Two-photon Rabi model: bounds on ⟨σz⟩

A doublet (σz = ±1, σ₊ = σ₋† = |↑⟩⟨↓|) couples to an untruncated oscillator a. In units of a's quantum,
H = a†a + 0.25σz + 0.2(a² + a†²)(σ₊ + σ₋).
Enclose ⟨σz⟩ in the lowest of the states that H connects to |0,↓⟩ (no quanta).

Bounds are rounded outwards (lower ones down, upper ones up), and pivots are rounded down. Widths come from the printed numbers.

a²σ₊ annihilates |0,↓⟩, and a†²σ₊ and a†²σ₋ alternately generate |0,↓⟩, |2,↑⟩, |4,↓⟩, |6,↑⟩, |8,↓⟩, …. In this chain d(n) = ⟨n|H|n⟩ and β(n) = ⟨n−1|H|n⟩², counting sites from 0.
|4j,↓⟩: d(2j) = 4j − 0.25, β(2j) = 0.04(4j)(4j−1).
|4j+2,↑⟩: d(2j+1) = (4j+2) + 0.25 = 4j + 2.25, β(2j+1) = 0.04(4j+2)(4j+1).
Thus d = −0.25, 2.25, 3.75, 6.25, 7.75, 10.25, 11.75, 14.25, … and β = 0, 0.08, 0.48, 1.2, 2.24, 3.6, 5.28, 7.28, ….

The lowest state is a trial state for H + εσz, whose lowest level therefore obeys E(ε) ≤ E(0) + ε⟨σz⟩. So E(0) is needed from above, and E(±ε) from below. The state ψ = (50, −6, 1) has Σψ² = 2537 and Σdψ² = −625 + 81 + 3.75 = −540.25, and the links subtract 2(300√0.08 + 6√0.48) ≥ 178.01, so ⟨H⟩ ≤ (−540.25 − 178.01)/2537 ≤ −0.2831. Its own value of σz, (−2500 + 36 − 1)/2537 ≈ −0.972, is no bound.

For ε = 0.05, d(2j) = 4j − 0.3 and d(2j+1) = 4j + 2.3. For any weight q > 0, a link can lower the energy by at most qψ(n)² + (β/q)ψ(n−1)², by a completed square. So H ≥ diag R, with R(n) = d(n) − q(n) − β(n+1)/q(n+1) and q(0) = 0. The weights q(2j) = 0.8(4j) and q(2j+1) = 0.8(4j+2) give
R(2j) = 4j − 0.3 − 0.8(4j) − 0.05(4j+1) = 0.6j − 0.35,
R(2j+1) = 4j + 2.3 − 0.8(4j+2) − 0.05(4j+3) = 0.6j + 0.55.
Beyond site 3, R(n) ≥ R(4) = 0.85 ≥ x = −0.3321, so there the pivots of H − x, eliminated inwards by p(n) = d(n) − x − β(n+1)/p(n+1), are at least q(n). From q(4) = 6.4, rounding down:
p(3): 6.6321 − 2.24/6.4 → 6.2821
p(2): 4.0321 − 1.2/6.2821 → 3.841
p(1): 2.6321 − 0.48/3.841 → 2.5071
p(0): 0.0321 − 0.08/2.5071 → 0.0001
All are positive, so E(0.05) ≥ −0.3321.

For ε = −0.05, d(2j) = 4j − 0.2 and d(2j+1) = 4j + 2.2. The same q gives R(2j) = 0.6j − 0.25 and R(2j+1) = 0.6j + 0.45. Beyond site 3, R(n) ≥ R(4) = 0.95 ≥ x = −0.2348, and from q(4) = 6.4:
p(3): 6.4348 − 2.24/6.4 → 6.0848
p(2): 4.0348 − 1.2/6.0848 → 3.8375
p(1): 2.4348 − 0.48/3.8375 → 2.3097
p(0): 0.0348 − 0.08/2.3097 → 0.0001
So E(−0.05) ≥ −0.2348.

Hence ⟨σz⟩ ≥ (−0.3321 + 0.2831)/0.05 = −0.98 and ⟨σz⟩ ≤ (−0.2831 + 0.2348)/0.05 = −0.966. With more digits in the energies:
last site kept | ε | lower | upper | width/range of σz
1 | ±0.1 | −0.994 | −0.950 | 0.022
1 | ±0.01 | −1.17 | −0.77 | 0.20
1 | ±0.001 | −2.94 | 1.00 | 2.0
3 | ±0.1 | −0.9749 | −0.9703 | 0.0023
3 | ±0.01 | −0.9735 | −0.9720 | 7.5e-4
3 | ±0.001 | −0.9774 | −0.9681 | 0.0047
6 | ±0.1 | −0.9749 | −0.9703 | 0.0023
6 | ±0.01 | −0.97300 | −0.97255 | 2.3e-4
6 | ±0.001 | −0.972796 | −0.972750 | 2.3e-5

The curvature −E″(0) ≈ 0.044 adds about 0.044|ε| to the width at small ε, while errors in the energies are divided by |ε|. From the row with last site 6 and ε = ±0.001, −0.972796 ≤ ⟨σz⟩ ≤ −0.972750.